Spin-1 Ising chain, with J₁, J₂, L, W and D

An infinite chain has spins S = 0 or ±1. The energy is the sum over i of w = J₁Sᵢ₋₁Sᵢ + J₂Sᵢ₋₂Sᵢ + LSᵢ₋₂Sᵢ₋₁²Sᵢ + WSᵢ₋₂Sᵢ₋₁Sᵢ + DSᵢ². Bound the least energy per site, E₀, over all sequences, for (J₁, J₂, L, W, D) = (−2, 3, −1, 2, 2), (1, 2, −2, 1, 1) and (−1, −7, 5, −1, 4).

A sequence is a walk v → v′ on 9 states, the last two symbols, and w(x) is the cost of appending x. For any function u, u(v′) − u(v) telescopes, so E₀ ≥ min [w + u(v′) − u(v)] over all steps. Any cycle's mean cost is an upper bound, and the best u reaches the minimum mean cycle.

For (−2, 3, −1, 2, 2), no step is cheaper than appending + to −+, so E₀ ≥ −2 − 3 + 1 − 2 + 2 = −4. Let fₖ(v) = min [w + fₖ₋₁(v′)], with f₀ = 0, be the least cost of k steps from v.

v | w(+) | w(0) | w(−) | f₁ | f₂ | f₃ | f₄
++ | 4 | 0 | 0 | 0 | −1 | −1 | −2
+0 | 5 | 0 | −1 | −1 | −1 | −2 | −2
+− | 4 | 0 | 0 | 0 | −1 | −1 | −2
0+ | 0 | 0 | 4 | 0 | −1 | −1 | −2
00 | 2 | 0 | 2 | 0 | 0 | 0 | 0
0− | 4 | 0 | 0 | 0 | −1 | −1 | −2
−+ | −4 | 0 | 8 | −4 | −4 | −5 | −5
−0 | −1 | 0 | 5 | −1 | −1 | −2 | −2
−− | 4 | 0 | 0 | 0 | −1 | −1 | −2

Cutting the walk into free pieces of k steps gives E₀ ≥ min fₖ/k = −4, −2, −5/3, −5/4. Karp's algorithm finds the cycle (+0−0), which gives E₀ ≤ −1/2, leaving gaps of 54%, 23%, 18%, 12%. Gaps are relative to the full range of the energy per site, from the minimum to the maximum mean cycle, 13/2. Take u = min [fₖ + (1/2)k] over k = 0 to 4. Then no excess Δ = w + u(v′) − u(v) + 1/2 is negative:

v | u | Δ(+) | Δ(0) | Δ(−)
++ | 0 | 9/2 | 0 | 1/2
+0 | −1/2 | 6 | 1 | 0
+− | 0 | 1 | 0 | 1/2
0+ | 0 | 1/2 | 0 | 9/2
00 | 0 | 5/2 | 1/2 | 5/2
0− | 0 | 1 | 0 | 1/2
−+ | −7/2 | 0 | 7/2 | 12
−0 | −1/2 | 0 | 1 | 6
−− | 0 | 1 | 0 | 1/2

Δ vanishes along −0 → 0+ → +0 → 0− → −0, which repeats (+0−0), so E₀ = (D − J₂)/2 = −1/2. No other cycle ties. A cheapest fault, …(+0−0) ++0−0 (+0−0)…, pays 1/2 on 0+ → ++. Now vary J₂ alone. As E₀ is concave, certificates at the crossings and limits (not shown) prove the whole table.

a ground state | E₀ | range
(−) | J₂ − 3 | J₂ ≤ 8/3
(+0−0) | (2 − J₂)/2 | 8/3 ≤ J₂ ≤ 4
(++−−) | 3 − J₂ | J₂ ≥ 4

For (1, 2, −2, 1, 1), no step is cheaper than appending − to ++, so E₀ ≥ −1 − 2 + 2 − 1 + 1 = −1.

v | w(+) | w(0) | w(−) | f₁ | f₂ | f₃ | f₄
++ | 3 | 0 | −1 | −1 | −2 | −2 | −3
+0 | 3 | 0 | −1 | −1 | −1 | −2 | −2
+− | −1 | 0 | 3 | −1 | −1 | −2 | −2
0+ | 2 | 0 | 0 | 0 | −1 | −1 | −2
00 | 1 | 0 | 1 | 0 | 0 | 0 | 0
0− | 0 | 0 | 2 | 0 | −1 | −1 | −2
−+ | 1 | 0 | 1 | 0 | −1 | −1 | −2
−0 | −1 | 0 | 3 | −1 | −1 | −2 | −2
−− | 1 | 0 | 1 | 0 | −1 | −1 | −2

So E₀ ≥ min fₖ/k = −1, −1, −2/3, −3/4. Karp's algorithm finds the cycle (+0−0), which gives E₀ ≤ −1/2, leaving gaps of 14%, 14%, 4.8%, 7.1%. Gaps are relative to the full range, 7/2. Take u = min [fₖ + (1/2)k] over k = 0 to 4. Then no excess Δ = w + u(v′) − u(v) + 1/2 is negative:

v | u | Δ(+) | Δ(0) | Δ(−)
++ | −1 | 7/2 | 1 | 0
+0 | −1/2 | 4 | 1 | 0
+− | −1/2 | 0 | 1/2 | 4
0+ | 0 | 3/2 | 0 | 0
00 | 0 | 3/2 | 1/2 | 3/2
0− | 0 | 1/2 | 0 | 5/2
−+ | 0 | 1/2 | 0 | 1
−0 | −1/2 | 0 | 1 | 4
−− | 0 | 3/2 | 0 | 3/2

Δ vanishes along −0 → 0+ → +0 → 0− → −0, which repeats (+0−0), so E₀ = (D − J₂)/2 = −1/2. Other cycles, such as (+0−0+−), have no excess either. In all, 7 steps on 6 states lie on such cycles. The largest eigenvalue of their adjacency matrix is the root 1.1510 of x⁶ − x² − 1, whose logarithm, 0.141, is the residual entropy per site. Now vary L alone.

a ground state | E₀ | range
(+−) | 2 + L | L ≤ −13/5
(+0−0+−) | (L − 1)/6 | −13/5 ≤ L ≤ −2
(+0−0) | −1/2 | −2 ≤ L ≤ −3/2
(++−) | (−3 − L)/3 | −3/2 ≤ L ≤ 0
(++−−) | −1 − L | L ≥ 0

For (−1, −7, 5, −1, 4), no step is cheaper than appending + to +0, so E₀ ≥ −7 + 4 = −3.

v | w(+) | w(0) | w(−) | f₁ | f₂ | f₃ | f₄
++ | 0 | 0 | 8 | 0 | −3 | −3 | −6
+0 | −3 | 0 | 11 | −3 | −3 | −6 | −6
+− | 4 | 0 | 4 | 0 | −3 | −3 | −6
0+ | 3 | 0 | 5 | 0 | −3 | −3 | −6
00 | 4 | 0 | 4 | 0 | 0 | 0 | 0
0− | 5 | 0 | 3 | 0 | −3 | −3 | −6
−+ | 6 | 0 | 2 | 0 | −3 | −3 | −6
−0 | 11 | 0 | −3 | −3 | −3 | −6 | −6
−− | 6 | 0 | 2 | 0 | −3 | −3 | −6

So E₀ ≥ min fₖ/k = −3, −3/2, −2, −3/2. Karp's algorithm finds the cycle (+0), which gives E₀ ≤ −3/2, leaving gaps of 20%, 0, 6.7%, 0. Gaps are relative to the full range, 15/2. Take u = min [fₖ + (3/2)k] over k = 0 to 4. Then no excess Δ = w + u(v′) − u(v) + 3/2 is negative:

v | u | Δ(+) | Δ(0) | Δ(−)
++ | 0 | 3/2 | 0 | 19/2
+0 | −3/2 | 0 | 3 | 14
+− | 0 | 11/2 | 0 | 11/2
0+ | 0 | 9/2 | 0 | 13/2
00 | 0 | 11/2 | 3/2 | 11/2
0− | 0 | 13/2 | 0 | 9/2
−+ | 0 | 15/2 | 0 | 7/2
−0 | −3/2 | 14 | 3 | 0
−− | 0 | 15/2 | 0 | 7/2

Δ vanishes along +0 → 0+ → +0, which repeats (+0), so E₀ = (J₂ + D)/2 = −3/2. The only other such cycle, (0−), shares no state with it, so there is no residual entropy. Now vary J₂ alone.

a ground state | E₀ | range
(+) | 7 + J₂ | J₂ ≤ −10
(+0) | (4 + J₂)/2 | −10 ≤ J₂ ≤ −4
(0) | 0 | −4 ≤ J₂ ≤ −1
(++−−) | −1 − J₂ | J₂ ≥ −1